³⁰Si in the d5/2–s1/2–d3/2 shell model with a contact force

³⁰Si is modelled as six protons and eight neutrons outside an inert ¹⁶O core, in the finite basis of the orbits 0d5/2, 1s1/2 and 0d3/2 at ε = 0, 0.9 and 5.1 MeV. They interact only through the contact force −C b³ δ(r₁ − r₂), for oscillator orbitals of length b, with C = 40 MeV for pairs of isospin 0 and 60 MeV for isospin 1. Bound the ground-state energy E, the lowest of 51,630 levels.

Bounds are rounded outwards (lower ones down, upper ones up). Gaps come from the printed numbers, and each set of other percentages is rounded to sum to 100%, counting any unlisted rest.

Diagonal elements of the interaction V, in MeV:
d5/2–d5/2, J = 0…5: −3.00, −1.09, −0.69, −0.61, −0.29, −0.95
d5/2–s1/2, J = 2, 3: −0.32, −0.79 (T = 0) and −0.71, 0 (T = 1)
d5/2–d3/2, J = 1…4: −2.40, −0.95, −0.50, −0.95 (T = 0) and 0, −0.34, 0, −1.14 (T = 1)
s1/2–s1/2, J = 0, 1: −2.44, −1.63
s1/2–d3/2, J = 1, 2: −0.79, −0.48 (T = 0) and 0, −0.48 (T = 1)
d3/2–d3/2, J = 0…3: −2.00, −0.80, −0.40, −0.80
Between J = 0 pairs in d5/2, s1/2, d3/2, V ≈ [−3.00, −1.03, −2.45; −1.03, −2.44, −0.84; −2.45, −0.84, −2.00].

Average over all determinants of protons (d5/2)⁶, neutrons (d5/2)⁶ (s1/2)². Pair counts times means of the unrounded V, isospin 0 then 1, are 21·(−0.857) + 45·(−0.600) for d5/2–d5/2, 6·(−0.595) + 18·(−0.298) for d5/2–s1/2 and 1·(−2.441) for s1/2–s1/2. With Σε = 1.8, this centroid gives E ≤ −54.57.

H is the sum over 91 pairs of V + (ε₁ + ε₂)/13, whose lowest eigenvalues, with their (J, T), are at least −5.303 (0, 1), −3.437 (1, 0), −1.967 (2, 1), −1.719 (0, 1) and −1.369 (3, 0). So E ≥ 91·(−5.303) ≥ −482.58. By Yang's bound one pair state holds at most 14·12/(2·24) = 7/2 pairs, so filling the multiplets gives E ≥ (21/2)·(−5.303) + (21/2)·(−3.437) + (105/2)·(−1.967) + (21/2)·(−1.719) + 7·(−1.369) ≥ −222.67.

Minimizing ⟨H⟩ over two-body density matrices that obey necessary conditions gives a lower bound. Coupled to good angular momentum, the matrix has 63 entries, with ⟨T²⟩ ≥ 2. D, Q and G require ⟨O†O⟩ ≥ 0 for O = aa, a†a† and a†a, and T1 and T2 require ⟨O†O + OO†⟩ ≥ 0 for a†a†a† and a†a†a, in blocks labelled by the rank and isospin of O. Where a row's optimum clearly violates a block not yet imposed, one is named. The last row gives up isospin averaging, to fix exactly Z = 6 valence protons.
conditions | blocks, largest size | E ≥ | gap | violated eigenvalue | time
D | 10, 5 | −482.52 | 6814% | G(1, 0): −7.8 | 30 ms
DQ | 20, 5 | −254.53 | 3130% | G(1, 0): −4.0 | 50 ms
DG | 22, 8 | −65.82 | 82% | Q(3, 0): −0.19 | 70 ms
DQG | 32, 8 | −64.70 | 64% | T2(3/2, 1/2): −0.15 | 90 ms
+T1 | 45, 22 | −63.90 | 51% | T2(3/2, 1/2): −0.085 | 0.2 s
+T2 | 60, 66 | −62.36 | 26% | – | 1 s
+sharp Z | 64, 130 | −61.17 | 6.6% | – | 16 s
From above, Hartree–Fock (0.2 s) gives −55.22 and diagonalization (51,630 states, 4 s) gives −60.76. So −61.17 ≤ E ≤ −60.76 MeV, with the lower bound from the +sharp Z row, whose own certificate isn't printed. Gaps to that upper bound are shares of 6.19 MeV, the trial state's gain below the centroid.

In the trial state, the DQG certificate's squares make up its gap of 3.94 MeV (G 71%, Q 19%, D 10%). Of its 12 G blocks, these matter most. Listed, from unrounded values, are the lowest eigenvalue at the DQ optimum, the MeV lost if the block is dropped, its squares' value in the trial state, and the main transitions in its leading square.
block | eigenvalue | loss | value | transitions
(1, 0) | −4.00 | 18 | 0.29 | 45% d3/2→d5/2, 29% d5/2→d5/2, 11% s1/2→s1/2
(1, 1) | −1.00 | 4.5 | 1.23 | 49% d3/2→d5/2, 20% d5/2→d5/2, 15% s1/2→s1/2
(3, 0) | −4.00 | 4.5 | 0.35 | 59% d3/2→d5/2, 22% d3/2→d3/2, 13% d5/2→d5/2
(2, 0) | −3.46 | 2.3 | 0.42 | 51% d3/2→s1/2, 21% s1/2→d5/2, 15% d5/2→s1/2
(4, 0) | −3.46 | 0.53 | 0.20 | 81% d3/2→d5/2, 19% d5/2→d3/2
(2, 1) | −0.86 | 0.34 | 0.28 | 43% d3/2→d5/2, 21% d3/2→s1/2, 16% s1/2→d5/2

The orbits' occupations (uncertified), and the number of pairs in the fullest J = 0 isotriplet, with I the total spin:
optimum | d5/2 | s1/2 | d3/2 | pairs | ⟨I²⟩
DQ | 7.50 | 2.50 | 4.00 | 45.45 | −444.2
DQG | 9.42 | 2.78 | 1.80 | 3.55 | 0.02
+T1 | 9.33 | 3.09 | 1.58 | 3.59 | 0.1
+T2 | 9.77 | 3.11 | 1.12 | 3.41 | 1.3
Hartree–Fock | 10.18 | 3.74 | 0.08 | 2.63 | 8.1
diagonalization | 9.77 | 3.39 | 0.83 | 3.42 | 0.0

With ⟨H⟩ ≤ −60.76 added, the last rung proves that the lowest state has, on average, 9.06 to 10.48 nucleons in d5/2, 2.50 to 3.84 in s1/2 and 0.47 to 1.59 in d3/2. So d5/2 holds at least 1.52 fewer than the 12 of simple filling.